Cutting a seven-site cluster with 13 bonds into fragments: lower bounds in the attractive Hubbard model

The seven sites have one orbital each, and the 13 bonds are 1–2–3–4–5–6, 1–6, 1–7, 2–5, 2–6, 3–6, 3–7, 4–7 and 5–7. The Hamiltonian is H = −t Σ hᵢⱼ + U Σ nᵢ↑nᵢ↓, where hᵢⱼ = Σσ (c†ᵢσ cⱼσ + h.c.) hops along a bond. Here t = −1 and U = −4, so energies are in units of |t|.

We bound E₀, the lowest energy of this finite lattice model with five electrons, using interacting pieces of at most six sites.

Bounds are rounded outwards (lower ones down, upper ones up). Gaps and percentages come from the printed numbers.

From above, the best determinant found gives −13.197 and a Lanczos vector of spin 1/2 over 735 determinants gives E₀ ≤ −13.897, with a hopping energy of −7.88. For a lower bound, put xᵢ = nᵢ − 1 and qᵢ = xᵢ²/2. Since Σxᵢ = −2, the on-site terms equal −4Σqᵢ + 4, and any multiple μ(Σxᵢ + 2) can be subtracted. If H is cut into pieces, E₀ is at least the sum of their lowest eigenvalues, each taken over all electron numbers N and spins S (Anderson's bound).

Start with the bonds. Each term is shared equally among those of the 13 pieces that contain it. Here μ = −2.4, which leaves a constant of 8.8. Like pieces share a row.

piece | how many | N, S | energy ≥
h₁₂ − (4/3)q₁ − q₂ + 0.8x₁ + 0.6x₂ | 6 | 2, 0 | −2.684
h₂₃ − (q₂ + q₃) + 0.6(x₂ + x₃) | 7 | 2, 0 | −2.562

So E₀ ≥ 8.8 − 6×2.684 − 7×2.562 = −25.238. The pieces' ground states disagree: ⟨q₂⟩ is 0.311 in {2, 3} but 0.323 in {1, 2} (the symmetry-averaged trial state has 0.359). Moving a little of a term to the piece where it contributes the higher energy raises the sum.

The next table tunes the shares, then adds a free-electron piece that spans the whole graph (its minimum is −Σ|one-electron levels|), and then lets overlapping pieces trade terms Sᵢ·Sⱼ, xᵢxⱼ and longer hops that cancel in the sum. Each entry has its own tuned μ. A piece that lies inside a larger one is dropped.

pieces | how many | sites in each | equal | tuned | free piece | trades | gap/hopping energy | seconds
bonds | 13 | 2 | −24.84 | −24.37 | −17.93 | −17.93 | 51% | 0.8
stars (a site and its neighbours) | 5 | 4–5 | −17.58 | −16.03 | −15.82 | −15.59 | 21% | 3.2
connected triples | 26 | 3 | −22.25 | −18.22 | −16.86 | −16.73 | 36% | 4.0
triangles and squares | 13 | 3–4 | −19.51 | −17.43 | −16.79 | −16.54 | 34% | 2.1
connected sets of four | 32 | 4 | −19.61 | −16.72 | −16.20 | −16.00 | 27% | 7.5
fused triangles and squares (joined in pairs where they share two or more sites) | 4 | 6 | −16.21 | −15.24 | −15.24 | −15.11 | 15% | 17

For the fused triangles and squares, the three steps remove 42%, 0% and 6% of the equal shares' gap.

Here is a whole certificate on the fused triangles and squares, with the shares from the column “tuned” rounded. Here μ = −0.6, which leaves a constant of 5.2. Pieces that come out identical are added into one. A piece's slack is its mean in the trial state less its bound.

piece | copies | N, S | energy ≥ | slack
0.2h₁₇ + 0.3(h₃₄ + h₃₇ + h₄₅ + h₅₇) + 0.5h₄₇ + 0.1q₁ − 0.6(q₃ + q₅) − 1.3q₄ − 2.4q₇ + 0.1x₁ + 0.2(x₃ + x₅) + 0.3(x₄ + x₇) | 1 | 2, 0 | −3.528 | 0.387
h₁₂ + h₁₆ + 0.8h₁₇ + 0.65(h₂₃ + h₂₅ + h₃₆ + h₅₆) + 0.85h₂₆ + 0.25(h₃₇ + h₅₇) − 4.1q₁ − 3.45(q₂ + q₆) − 0.7(q₃ + q₅) − 0.75q₇ + 0.5(x₁ + x₂ + x₆) + 0.1(x₃ + x₅) | 1 | 4, 0 | −9.832 | 0.383
0.35(h₂₃ + h₂₅ + h₃₆ + h₅₆) + 0.15h₂₆ + 0.7(h₃₄ + h₄₅) + 0.45(h₃₇ + h₅₇) + 0.5h₄₇ − 0.55(q₂ + q₆) − 2.7(q₃ + q₄ + q₅) − 0.85q₇ + 0.1(x₂ + x₆) + 0.3(x₃ + x₄ + x₅ + x₇) | 1 | 4, 0 | −7.129 | 0.621

So E₀ ≥ 5.2 − 3.528 − 9.832 − 7.129 = −15.289. The slacks add up to 1.391, which is this certificate's gap up to rounding, and 45% of that lies in the piece on {2, 3, 4, 5, 6, 7}. The best entry in the table of all the cuts gives −15.11 ≤ E₀ ≤ −13.897.